From DQ towards DQG, one inequality at a time: the nitromethane radical anion (CH₃NO₂⁻), (7e, 7o)

The model geometry is Cs, with these bond lengths in Å: C–N 1.45; each N–O 1.29; C–H1, C–H2 1.10; C–H3 1.11. Angles: O1–N–C 114°, H3–C–N 111°, H1–C–N 110°. Dihedrals: H3–C–N–O1 −75°, H1–C–N–O1 45°, H2–C–N–O1 165°. H is the Coulomb Hamiltonian of 7 electrons in the 7 natural orbitals of a ²A′ CASSCF/cc-pVDZ solution, with 13 inner orbitals (8 a′, 5 a″) kept full. This finite model is defined by its integrals in double precision, and its lower bounds say nothing about the continuum.

Orbitals (Cs labels; main atomic weights):
1 (a′): σ(C–H); C 2s 34%, H1/H2 1s 33%, C 2p 18%
2 (a′): σ(C–H3); C 2p 53%, H3 1s 32%
3 (a″): σ(C–H1, C–H2); C 2p 53%, H1/H2 1s 45%
4 (a′): π*(N–O); N 2p 51%, O 2p 40%
5 (a′): σ*(C–H3); H3 1s 44%, C 2s 24%
6 (a″): σ*(C–H1, C–H2); H1/H2 1s 51%, C 2p 39%
7 (a′): σ*(C–H1, C–H2); H1/H2 1s 44%, C 2p 29%

The determinant Φ with occupations |2221000⟩ and unpaired spins up lies at −243.6471 hartree. E is H's lowest doublet eigenvalue, in millihartree (mEh) from there, and −E will be called the correlation energy. Starting from the DQ lower bound, how much does each short violated inequality of type G buy?

Energy bounds are rounded outwards (lower ones down, upper ones up). The gaps and percentages that follow come from the printed numbers.

⟨H⟩ is linear in the one- and two-electron density matrices (the moments), so its minimum under conditions that every state obeys is a lower bound, here certified in interval arithmetic. The minimizing moments are called the optimum. With annihilators a, occupations n = a†a and their total N, ⟨B†B⟩ ≥ 0 for any linear combination B of monomials aa (D), a†a† (Q) or a†a (G). With S_z = S = 1/2, the sum rules are ⟨X(N↑ − 4)⟩ = ⟨X(N↓ − 3)⟩ = ⟨XS₊⟩ = 0 for X = 1 or a†a.

Full CI (404 ²A′ functions) gives a state Ψ with the leading weights |2221000⟩ 0.969, |2201020⟩ 0.0045, |2111011⟩ 0.0038, |2021200⟩ 0.0033, |1211011⟩ 0.0032, |1211110⟩ 0.0025 and occupations 1.983, 1.978, 1.978, 1.000, 0.021, 0.021, 0.020. Ψ proves E ≤ −58.58 and is numerically exact, so a lower bound's gap to that is its own slack. DQ gives E ≥ −223.3, a gap of 281% of the correlation energy, and DQG gives E ≥ −62.48 (6.7%, in 0.5 s). Each step below finds a few monomials that expose a violation in the last optimum, imposes the condition on all their combinations (a small block of its matrix), and minimizes again. Progress is given as a share of the way from DQ to DQG. Moments are uncertified, and those of the DQ optimum include the occupations 1.921, 1.921, 1.921, 1.000, 0.079, 0.079, 0.079.

Step 1. The optimum violates G on orbitals 1 [σ(C–H)], 3 [σ(C–H1, C–H2)], 5 [σ*(C–H3)] and 6 [σ*(C–H1, C–H2)]. Take B₁ = a†₆↓a₃↓, B₂ = a†₃↑a₆↑ and B₃ = a†₁↑a₅↑.
rounded mean of | Ψ | DQ
B₁†B₁ = n₃↓(1−n₆↓) = n₃↓ − n₃↓n₆↓ | 0.987 | 0.960
B₂†B₂ = (1−n₃↑)n₆↑ = n₆↑ − n₃↑n₆↑ | 0.008 | 0.040
B₃†B₃ = (1−n₁↑)n₅↑ = n₅↑ − n₁↑n₅↑ | 0.004 | 0.039
B₁†B₂ = a†₃↓a₆↓a†₃↑a₆↑ = a†₃↑a†₃↓a₆↓a₆↑ | −0.067 | −0.204
B₁†B₃ = a†₃↓a₆↓a†₁↑a₅↑ = a†₁↑a†₃↓a₆↓a₅↑ | 0.029 | 0.156
B₂†B₃ = a†₆↑a₃↑a†₁↑a₅↑ = −a†₁↑a†₆↑a₅↑a₃↑ | −0.005 | 0.000
For B = B₁ + 2B₂ − 2B₃, the last column gives ⟨B†B⟩ = 0.960 + 4×0.040 + 4×0.039 − 4×0.204 − 4×0.156 − 8×0.000 = −0.164, against 0.691 in Ψ. Then E ≥ −218.6, up by 4.7, and 2.9% of the way.

Step 2. The optimum violates G on orbitals 1 [σ(C–H)], 2 [σ(C–H3)], 3 [σ(C–H1, C–H2)], 5 [σ*(C–H3)] and 6, 7 [σ*(C–H1, C–H2)]. Take B₁ = a†₇↑a₂↑, B₂ = a†₃↓a₆↓ and B₃ = a†₁↑a₅↑.
rounded mean of | Ψ | after step 1
B₁†B₁ = n₂↑(1−n₇↑) = n₂↑ − n₂↑n₇↑ | 0.984 | 0.961
B₂†B₂ = (1−n₃↓)n₆↓ = n₆↓ − n₃↓n₆↓ | 0.008 | 0.038
B₃†B₃ = (1−n₁↑)n₅↑ = n₅↑ − n₁↑n₅↑ | 0.004 | 0.038
B₁†B₂ = a†₂↑a₇↑a†₃↓a₆↓ = −a†₂↑a†₃↓a₇↑a₆↓ | −0.035 | −0.168
B₁†B₃ = a†₂↑a₇↑a†₁↑a₅↑ = a†₁↑a†₂↑a₇↑a₅↑ | 0.014 | 0.191
B₂†B₃ = a†₆↓a₃↓a†₁↑a₅↑ = −a†₁↑a†₆↓a₅↑a₃↓ | −0.002 | 0.000
For B = B₁ + 2B₂ − 2B₃, the last column gives ⟨B†B⟩ = 0.961 + 4×0.038 + 4×0.038 − 4×0.168 − 4×0.191 − 8×0.000 = −0.171, against 0.852 in Ψ. Then E ≥ −215.3, up by 3.3, and 5.0% of the way.

Step 3. The optimum violates G on orbitals 1 [σ(C–H)], 2 [σ(C–H3)], 3 [σ(C–H1, C–H2)], 5 [σ*(C–H3)] and 6, 7 [σ*(C–H1, C–H2)]. Take B₁ = a†₆↑a₃↑, B₂ = a†₇↓a₂↓ and B₃ = a†₁↓a₅↓.
rounded mean of | Ψ | after step 2
B₁†B₁ = n₃↑(1−n₆↑) = n₃↑ − n₃↑n₆↑ | 0.987 | 0.960
B₂†B₂ = n₂↓(1−n₇↓) = n₂↓ − n₂↓n₇↓ | 0.984 | 0.959
B₃†B₃ = (1−n₁↓)n₅↓ = n₅↓ − n₁↓n₅↓ | 0.004 | 0.037
B₁†B₂ = a†₃↑a₆↑a†₇↓a₂↓ = −a†₃↑a†₇↓a₆↑a₂↓ | 0.002 | 0.001
B₁†B₃ = a†₃↑a₆↑a†₁↓a₅↓ = a†₁↓a†₃↑a₆↑a₅↓ | 0.029 | 0.164
B₂†B₃ = a†₂↓a₇↓a†₁↓a₅↓ = a†₁↓a†₂↓a₇↓a₅↓ | 0.014 | 0.189
For B = B₁ + B₂ − 4B₃, the last column gives ⟨B†B⟩ = 0.960 + 0.959 + 16×0.037 + 2×0.001 − 8×0.164 − 8×0.189 = −0.311, against 1.695 in Ψ. Then E ≥ −212.3, up by 3.0, and 6.8% of the way.

Step 4. The optimum violates G on orbitals 2 [σ(C–H3)], 3 [σ(C–H1, C–H2)] and 6, 7 [σ*(C–H1, C–H2)]. Take B₁ = a†₆↑a₃↑, B₂ = a†₃↓a₆↓ and B₃ = a†₂↓a₇↓.
rounded mean of | Ψ | after step 3
B₁†B₁ = n₃↑(1−n₆↑) = n₃↑ − n₃↑n₆↑ | 0.987 | 0.960
B₂†B₂ = (1−n₃↓)n₆↓ = n₆↓ − n₃↓n₆↓ | 0.008 | 0.039
B₃†B₃ = (1−n₂↓)n₇↓ = n₇↓ − n₂↓n₇↓ | 0.005 | 0.030
B₁†B₂ = a†₃↑a₆↑a†₃↓a₆↓ = a†₃↑a†₃↓a₆↓a₆↑ | −0.067 | −0.169
B₁†B₃ = a†₃↑a₆↑a†₂↓a₇↓ = −a†₂↓a†₃↑a₇↓a₆↑ | −0.035 | −0.159
B₂†B₃ = a†₆↓a₃↓a†₂↓a₇↓ = −a†₂↓a†₆↓a₇↓a₃↓ | 0.006 | 0.000
For B = B₁ + 3B₂ + 3B₃, the last column gives ⟨B†B⟩ = 0.960 + 9×0.039 + 9×0.030 − 6×0.169 − 6×0.159 + 18×0.000 = −0.387, against 0.600 in Ψ. Then E ≥ −210.7, up by 1.6, and 7.8% of the way.

Step 5. The optimum violates G on orbitals 2 [σ(C–H3)] and 3 [σ(C–H1, C–H2)]. Take B₁ = a†₃↓a₂↓ and B₂ = a†₂↑a₃↑.
rounded mean of | Ψ | after step 4
B₁†B₁ = n₂↓(1−n₃↓) = n₂↓ − n₂↓n₃↓ | 0.011 | −0.002
B₂†B₂ = (1−n₂↑)n₃↑ = n₃↑ − n₂↑n₃↑ | 0.011 | −0.003
B₁†B₂ = a†₂↓a₃↓a†₂↑a₃↑ = a†₂↑a†₂↓a₃↓a₃↑ | 0.002 | 0.008
The last column's −0.003 for B₂ is already impossible, and the cross term makes it worse. For B = B₁ − B₂, ⟨B†B⟩ = −0.002 − 0.003 − 2×0.008 = −0.021, against 0.018 in Ψ. Then E ≥ −210.4, up by 0.3, and 8.0% of the way.

Step 6. The optimum violates G on orbitals 1 [σ(C–H)], 2 [σ(C–H3)], 3 [σ(C–H1, C–H2)], 5 [σ*(C–H3)] and 6, 7 [σ*(C–H1, C–H2)]. Take B₁ = a†₅↑a₁↑, B₂ = a†₃↑a₆↑ and B₃ = a†₂↑a₇↑.
rounded mean of | Ψ | after step 5
B₁†B₁ = n₁↑(1−n₅↑) = n₁↑ − n₁↑n₅↑ | 0.985 | 0.959
B₂†B₂ = (1−n₃↑)n₆↑ = n₆↑ − n₃↑n₆↑ | 0.008 | 0.039
B₃†B₃ = (1−n₂↑)n₇↑ = n₇↑ − n₂↑n₇↑ | 0.005 | 0.030
B₁†B₂ = a†₁↑a₅↑a†₃↑a₆↑ = a†₁↑a†₃↑a₆↑a₅↑ | 0.011 | 0.162
B₁†B₃ = a†₁↑a₅↑a†₂↑a₇↑ = a†₁↑a†₂↑a₇↑a₅↑ | 0.014 | 0.155
B₂†B₃ = a†₆↑a₃↑a†₂↑a₇↑ = −a†₂↑a†₆↑a₇↑a₃↑ | 0.006 | 0.000
For B = B₁ − 3B₂ − 3B₃, the last column gives ⟨B†B⟩ = 0.959 + 9×0.039 + 9×0.030 − 6×0.162 − 6×0.155 + 18×0.000 = −0.322, against 1.060 in Ψ. Then E ≥ −209.0, up by 1.4, and 8.9% of the way.

Step 7. The optimum violates G on orbitals 4 [π*(N–O)] and 6 [σ*(C–H1, C–H2)]. For B = a†₄↑a₆↓, B†B = (1−n₄↑)n₆↓ = n₆↓ − n₄↑n₆↓ has the rounded mean 0.000 in Ψ, but −0.007 in that optimum. Then E ≥ −208.9, up by 0.1, and 9.0% of the way.

Step 8. The optimum violates G on orbitals 1 [σ(C–H)], 2 [σ(C–H3)], 3 [σ(C–H1, C–H2)], 5 [σ*(C–H3)] and 6, 7 [σ*(C–H1, C–H2)]. Take B₁ = a†₅↓a₁↓, B₂ = a†₆↓a₃↓ and B₃ = a†₂↓a₇↓.
rounded mean of | Ψ | after step 7
B₁†B₁ = n₁↓(1−n₅↓) = n₁↓ − n₁↓n₅↓ | 0.985 | 0.961
B₂†B₂ = n₃↓(1−n₆↓) = n₃↓ − n₃↓n₆↓ | 0.987 | 0.959
B₃†B₃ = (1−n₂↓)n₇↓ = n₇↓ − n₂↓n₇↓ | 0.005 | 0.035
B₁†B₂ = a†₁↓a₅↓a†₆↓a₃↓ = −a†₁↓a†₆↓a₅↓a₃↓ | −0.005 | 0.000
B₁†B₃ = a†₁↓a₅↓a†₂↓a₇↓ = a†₁↓a†₂↓a₇↓a₅↓ | 0.014 | 0.150
B₂†B₃ = a†₃↓a₆↓a†₂↓a₇↓ = −a†₂↓a†₃↓a₇↓a₆↓ | −0.013 | −0.155
For B = B₁ − B₂ − 5B₃, the last column gives ⟨B†B⟩ = 0.961 + 0.959 + 25×0.035 − 2×0.000 − 10×0.150 − 10×0.155 = −0.255, against 1.837 in Ψ. Then E ≥ −208.1, up by 0.8, and 9.5% of the way.

Step 9. The optimum violates G on orbital 2 [σ(C–H3)]. For B = a†₂↑a₂↓, B†B = (1−n₂↑)n₂↓ = n₂↓ − n₂↑n₂↓ has the mean 0.005 in Ψ, but −0.006 in that optimum. Then E ≥ −207.9, up by 0.2, and 9.6% of the way.

Step 10. The optimum violates G on orbitals 5 [σ*(C–H3)] and 6 [σ*(C–H1, C–H2)]. For B = a†₆↓a₅↓, B†B = n₅↓(1−n₆↓) = n₅↓ − n₅↓n₆↓ has the mean 0.010 in Ψ, but −0.005 in that optimum. Then E ≥ −207.7, up by 0.2, and 9.7% of the way.

Some later steps, taken in the same way:
step | type | the block's lowest eigenvalue | E ≥ | of the way | gap over −E
15 | G | −0.0071 | −207.0 | 10% | 253%
20 | G | −0.0097 | −205.5 | 11% | 251%
30 | G | −0.0031 | −204.5 | 12% | 249%
40 | G | −0.0034 | −203.7 | 12% | 248%

At step 10, withdrawing the block of step 1, 2, 3, 4, 5, 6, 7, 8, 9 or 10 would cost 1.8, 1.3, 1.5, 1.7, 0.7, 1.4, 0.2, 1.0, 0.2 or 0.2 mEh. After step 40, the whole matrix still has an eigenvalue of −0.49 in G.